Casimir bounds for spins 2 and 5/2 on a triangular trapezohedron

Sites 1…6 have spin s = 5/2; sites 7, 8 have spin s = 2. H = Σ J Sᵢ·Sⱼ over 12 bonds:
J = 2 on 1–7, 2–8, 3–7, 4–8, 5–7, 6–8
J = 1 on 1–2, 1–6, 2–3, 3–4, 4–5, 5–6
Bound E₀, the lowest of its 1,166,400 energies, by splitting H into solvable pieces.

Bounds are rounded outwards (lower ones down, upper ones up). Gaps, the slack and its shares come from the printed numbers.

If H is a sum of pieces, E₀ is at least the sum of their lowest eigenvalues. S(A) sums the spins on the sites A, so S(A)² = Σ s(s+1) + 2Σ Sᵢ·Sⱼ. Two such spins of sizes a and b, coupled to c (written a ⊗ b → c), have S(A)·S(B) = [c(c+1) − a(a+1) − b(b+1)]/2. Images are under the 12 symmetries generated by (2 6)(3 5) and (1 2 3 4 5 6)(7 8).

Minimizing each bond, E₀ ≥ −6×(5/2)×(5/2 + 1) − 6×2×2×(5/2 + 1) = −136.5. That would need S₁·S(2,6,7) = −2×8.75 − 7 = −24.5, below its minimum −20.

A star is a site with some of its neighbours. A linear program shares the couplings among stars:
  0.5 S₁·S(2,6,7) ≥ −0.5×(5/2)×(7 + 1) = −10; likewise S₂·S(1,3,8), S₃·S(2,4,7), S₄·S(3,5,8), S₅·S(4,6,7) and S₆·S(1,5,8)
  1.5 S₇·S(1,3,5) ≥ −1.5×2×(15/2 + 1) = −25.5; likewise S₈·S(2,4,6)
Pairs in several pieces get their full J: 2×0.5 = 1 on 1–2; 1.5 + 0.5 = 2 on 1–7 (and pairs equivalent by symmetry). So E₀ ≥ −6×10 − 2×25.5 = −111. Bicliques such as S(1,3)·S(2,7) gain nothing.

Any state's mean energy bounds E₀ from above. A collinear state with 2, 4, 6, 7 down satisfies every bond and gives −6×10 − 6×6.25 = −97.5. In a coupled state Sᵢ acts as gᵢS(A) (projection theorem), with g = 1 at first. Joining A to B adds the energy K times the product S(A)·S(B), where K = Σ J gᵢgⱼ over the bonds between them:
  Align S(1,3,5) to 15/2: g = 1/3.
  Align S(2,4,6) to 15/2: g = 1/3.
  S(1,3,5) with S₇, 15/2 ⊗ 2 → 11/2: product (35.75 − 63.75 − 6)/2 = −17, K = 3×2×(1/3) = 2, energy −34; g scales by (63.75 − 17)/35.75 = 17/13 and −4/13.
  S(1,3,5,7) with S₈, 11/2 ⊗ 2 → 15/2: product (63.75 − 35.75 − 6)/2 = 11, K = 0, energy 0; g scales by (35.75 + 11)/63.75 = 11/15 and 4/15.
  S(1,3,5,7,8) with S(2,4,6), 15/2 ⊗ 15/2 → 0: product (0 − 63.75 − 63.75)/2 = −63.75, K = 6×1×(187/585)×(1/3) + 3×2×(4/15)×(1/3) = 686/585, energy −5831/78.
So E₀ ≤ −34 − 5831/78 = −8483/78, with S = 0.

method | certified E₀ | relative gap to −109.601
12 bonds | ≥ −136.50 | 25%
+ 32 stars | ≥ −111.00 | 1.3%
+ 6 bicliques | ≥ −111.00 | 1.3%
+ mixtures of S(A)², S(B)², S(A)·S(B) (0.1 s) | ≥ −111.00 | 1.3%
SDP, ⟨O†O⟩ ≥ 0 for O linear in the spins (6 moments, <0.1 s) | ≥ −139.45 | 27%
SDP, O quadratic (59 moments, 0.1 s) | ≥ −109.676 | 0.068%
collinear | ≤ −97.50 | 11%
coupled | ≤ −108.75 | 0.78%
matrix-product state (80 multiplets kept, S = 0, 1 s) | ≤ −109.601 | 0

Uncertified ⟨Sᵢ·Sⱼ⟩, averaged over images, in the matrix-product state (coupled state in brackets): −7.00 (−6.79) on 1–2, −5.63 (−5.67) on 1–7. The last split's slack, −109.601 + 111 = 1.399, divides among its pieces by how far their means in that state (from unrounded correlations) exceed their minima:
piece | mean | minimum | share with images
0.5 S₁·S(2,6,7) | −9.82 | −10 | 77%
1.5 S₇·S(1,3,5) | −25.34 | −25.5 | 23%